Ground state of a quantum graph with one independent loop and eleven Dirichlet ends

The wires are AB, AC, BD, DE, DF, DG, FH, FI, HJ, IK, JM, KL, LN, MN, AO, BO, GO, GO, HO, IO, JO, KO, LO, MO, NO of length 1. On each, the Hamiltonian is −d²/dx². At an end marked O, ψ = 0. At the vertices A to N, ψ is continuous and its outgoing slopes add up to zero. Bound the lowest level λ₁.

Bounds are rounded outwards (lower ones down, upper ones up), and the tabulated energies are rounded up. Gaps come from the printed bounds.

The total length is 25, and cutting AC or DE would isolate a part from O, so rearrangement onto an interval with one free end gives λ₁ ≥ π²/2500 ≥ 0.00394.

The torsion function w solves −w″ = 1. Its vertex values, named after the vertices, obey Σ(own − neighbour's)/ℓ = Σℓ/2, summed over a vertex's wires, of lengths ℓ:

6A − 2B − 2C = 3
−2A + 6B − 2D = 3
−2A + 2C = 1
−B + 4D − E − F − G = 2
−2D + 2E = 1
−2D + 6F − 2H − 2I = 3
−2D + 6G = 3
−2F + 6H − 2J = 3
−2F + 6I − 2K = 3
−2H + 6J − 2M = 3
−2I + 6K − 2L = 3
−2K + 6L − 2N = 3
−2J + 6M − 2N = 3
−2L − 2M + 6N = 3

So (A, B, C, D, E, F, G, H, I, J, K, L, M, N) = (804, 844, 995, 1155, 1346, 1090, 576, 771, 771, 650, 650, 606, 606, 595)/382.

wire | ℓ | w, with x from the first end | maximum | ∫w | ∫w²
AB | 1 | 402/191 + 231x/382 − x²/2 | 2.288 at x = 231/382 | 2.240 | 5.022
AC | 1 | 402/191 + x − x²/2 | 2.605 at C | 2.438 | 5.966
BD | 1 | 422/191 + 251x/191 − x²/2 | 3.024 at D | 2.700 | 7.346
DE | 1 | 1155/382 + x − x²/2 | 3.5236 at E | 3.357 | 11.291
DF | 1 | 1155/382 + 63x/191 − x²/2 | 3.078 at x = 63/191 | 3.022 | 9.135
DG | 1 | 1155/382 − 194x/191 − x²/2 | 3.024 at D | 2.349 | 5.711
FH | 1 | 545/191 − 64x/191 − x²/2 | 2.853 at F | 2.519 | 6.406
FI | 1 | 545/191 − 64x/191 − x²/2 | 2.853 at F | 2.519 | 6.406
HJ | 1 | 771/382 + 35x/191 − x²/2 | 2.035 at x = 35/191 | 1.943 | 3.786
IK | 1 | 771/382 + 35x/191 − x²/2 | 2.035 at x = 35/191 | 1.943 | 3.786
JM | 1 | 325/191 + 147x/382 − x²/2 | 1.776 at x = 147/382 | 1.727 | 2.986
KL | 1 | 325/191 + 147x/382 − x²/2 | 1.776 at x = 147/382 | 1.727 | 2.986
LN | 1 | 303/191 + 90x/191 − x²/2 | 1.697 at x = 90/191 | 1.655 | 2.742
MN | 1 | 303/191 + 90x/191 − x²/2 | 1.697 at x = 90/191 | 1.655 | 2.742
AO | 1 | 402/191 − 613x/382 − x²/2 | 2.105 at A | 1.136 | 1.660
BO | 1 | 422/191 − 653x/382 − x²/2 | 2.209 at B | 1.188 | 1.820
GO | 1 | 288/191 − 385x/382 − x²/2 | 1.508 at G | 0.837 | 0.892
GO | 1 | 288/191 − 385x/382 − x²/2 | 1.508 at G | 0.837 | 0.892
HO | 1 | 771/382 − 290x/191 − x²/2 | 2.018 at H | 1.092 | 1.534
IO | 1 | 771/382 − 290x/191 − x²/2 | 2.018 at I | 1.092 | 1.534
JO | 1 | 325/191 − 459x/382 − x²/2 | 1.702 at J | 0.934 | 1.115
KO | 1 | 325/191 − 459x/382 − x²/2 | 1.702 at K | 0.934 | 1.115
LO | 1 | 303/191 − 415x/382 − x²/2 | 1.586 at L | 0.877 | 0.979
MO | 1 | 303/191 − 415x/382 − x²/2 | 1.586 at M | 0.877 | 0.979
NO | 1 | 595/382 − 202x/191 − x²/2 | 1.558 at N | 0.862 | 0.947

For a positive function, the least value of −w″/w is a lower bound (Barta), so λ₁ ≥ 1/max w ≥ 0.2838. As a trial state, w gives λ₁ ≤ ∫w/∫w² ≈ 42.46/89.78, at most 0.4730.

Grounding one more vertex (ψ = 0 there) gives a lowest level of at most λ₂. The new torsion function peaks at 104/33 for A, 2.528 for B, 3.347 for C, 2 for D, 2.355 for E, 40/17 for F, 2.823 for G, 3.113 for H, 3.113 for I, 3.385 for J, 3.385 for K, 3.468 for L, 3.468 for M and 3.487 for N. With D grounded it has A = 3/2, B = 1, C = 2, E = 1/2, F = 3/2, G = 1/2, H = 3/2, I = 3/2, J = 3/2, K = 3/2, L = 3/2, M = 3/2, N = 3/2 and peaks at C, so Barta gives λ₂ ≥ 0.500.

With more digits, the energy of w is 42.4629/89.7785 ≈ 0.47297, and its variance is 25/89.7785 − 0.47297² ≈ 0.05476. Temple's bound is 0.47297 − 0.05476/(0.5 − 0.47297), which leaves nothing. Each further step solves −v″ = w and replaces w by v. The table gives its energy and variance, and Temple's bound both with λ₂ ≥ 0.5 and with λ₂ ≥ 0.707, which an exact count of levels proves.

step | upper | variance | lower, with 0.5 | with 0.707 | smaller gap/upper | time so far
1 | 0.4730 | 0.05476 | no bound | 0.2389 | 49% | <1 ms
2 | 0.4441 | 0.00393 | 0.3737 | 0.4291 | 3.4% | 4 ms
3 | 0.4370 | 0.001086 | 0.4197 | 0.4329 | 0.94% | 7 ms
4 | 0.4349 | 0.00033 | 0.4298 | 0.4336 | 0.30% | 10 ms

With the bound on λ₂ at 1.63 times the last energy, this converges slowly. On a wire of length ℓ, a solution of energy k² is fixed by its end values, which allows an exact count. The number of levels below k² is Σ⌊kℓ/π⌋ plus the number of negative Gaussian pivots of the vertex matrix with diagonal Σ cot kℓ and off-diagonals −1/sin kℓ.

Here every kℓ is below π, so only the pivots count.

k | pivots, A to N | count
0.6587 | 3.88, 3.19, 0.454, 4.06, 0.634, 2.53, 1.83, 2.41, 1.53, 2.13, 1.60, 2.21, 1.90, 0.0042 | 0
0.6588 | 3.88, 3.19, 0.454, 4.05, 0.634, 2.53, 1.82, 2.41, 1.52, 2.12, 1.59, 2.20, 1.87, −0.061 | 1

The count alone gives 0.43388 ≤ λ₁ ≤ 0.43402.